The mean square radius and inner probability of an electron screened by a frozen 1s cloud, for l = 0

One particle moves in the 3D continuum with H = −½∇² + V, where V = −5/r + (−1/r − 11/2) exp(−11r). Its lowest state with angular momentum l = 0 is ψ, with energy E₀. Enclose the mean square radius ⟨r²⟩ and the inner probability P that r < 1/4, using trial functions that are exp(−κr) times a polynomial of n terms. Bounds are rounded outwards. Widths are taken from the printed bounds; other table entries, intermediate steps and diagnostics use unrounded values.

The bound τ is rounded up, except where it multiplies another number. The table's energies E are rounded up too.

The cloud's potential is positive, so V ≥ −6/r, and the second l = 0 level is at least that Coulomb problem's, β = −9/2.

Take the radial trial function φ = (1 + r/10)g, with g = exp(−6r). Averages over the density g²r² are [rᵏ exp(−μr)] = 864(k + 2)!/(12 + μ)^(k + 3). Hφ = hg, with h = 9/(10r) − 173/10 − 9r/5 + (−1/r − 28/5 − 11r/20) exp(−11r). The squared norm is 1 + 1/20 + 1/1200 = 1261/1200, while [(1 + r/10)h] ≈ 27/5 − 1721/100 − 353/400 − 3/200 − 864/529 − 0.8095340 − 0.02056253 − 0.0001771938 ≈ −15.1710 and [h²] ≈ 219.656. So E ≈ −14.437, which before rounding leaves the variance σ² ≈ 0.59861. By Temple and Eckart, φ's angle to ψ has tan θ ≤ τ = σ/(β − E) = 0.77370/9.9372 ≈ 0.07786.

A small angle alone does not bound an unbounded A. But expanding ⟨ψ|A|φ⟩ about either state shows that their means differ by at most τ(Δ + Δ_ψ), where Δ and Δ_ψ are the standard deviations of A in φ and ψ. For A = r², φ has ⟨A⟩ = 2605/30264 ≈ 0.08608 and ⟨A²⟩ = 10085/544752, so Δ = 0.1054. The gap limits ψ's spread: Aψ's excited part has the energy ½⟨A′²⟩, so Δ_ψ² ≤ ⟨A′²⟩/(2(β − E)) = 0.2013⟨r²⟩. The unknown X = ⟨r²⟩ then obeys X ≤ 0.09428 + 0.03493√X, so X ≤ 0.1057. From below, A ≥ 0 is enough (Weinhold): ⟨A⟩ ≥ ⟨ψ|A|φ⟩²/0.08608 ≥ (0.08608 − 0.07786×0.1054)²/(0.08608(1 + τ²)) ≈ 0.07002.

In φ, P = 1 − (6767/776) exp(−3) ≈ 0.5658 = sin²(0.8514). A projector's angle changes by at most θ ≤ 0.07771, so P lies in [0.488, 0.642].

Each row takes the round κ with the least τ, in a range set by a numerical estimate of ⟨r⟩, with round coefficients up to n = 2 and Ritz vectors beyond, all evaluated in exact rationals. The times leave out the search:
n | κ | ms | E | σ | τ | ⟨r²⟩ in φ | in ψ | P in φ | in ψ
1 | 6 | 0.5 | −14.4143 | 1.01 | 0.102 | 0.08333 | [0.063, 0.109] | 0.5768 | [0.476, 0.675]
2 | 6 | 0.9 | −14.4371 | 0.774 | 0.0779 | 0.08608 | [0.070, 0.106] | 0.5658 | [0.488, 0.642]
3 | 13/2 | 2 | −14.4628 | 0.0319 | 0.00320 | 0.09522 | [0.0944, 0.0961] | 0.5378 | [0.5346, 0.5411]
4 | no smaller τ found | – | – | – | – | – | – | – | –
6 | 8 | 5 | −14.4628 | 0.0133 | 0.00134 | 0.09528 | [0.09495, 0.09563] | 0.5378 | [0.5364, 0.5392]
8 | 17/2 | 8 | −14.4628 | 0.00252 | 0.000253 | 0.09528 | [0.09522, 0.09535] | 0.53781 | [0.53755, 0.53806]
12 | 9 | 17 | −14.4628 | 4.46×10⁻⁵ | 4.48×10⁻⁶ | 0.0952843 | [0.0952831, 0.0952855] | 0.5378063 | [0.5378018, 0.5378108]

The last intervals are 0.0025% and 0.0017% of their middles wide. Finite differences (uncertified) give ⟨r²⟩ = 0.09528 and P = 0.5378, and the rest of the spectrum from −3.32, so β keeps 89% of the gap. The worked φ's true tan θ is 0.041, against 0.078. For ⟨r²⟩, the true Δ_ψ is 0.119, against the last row's bound of 0.139.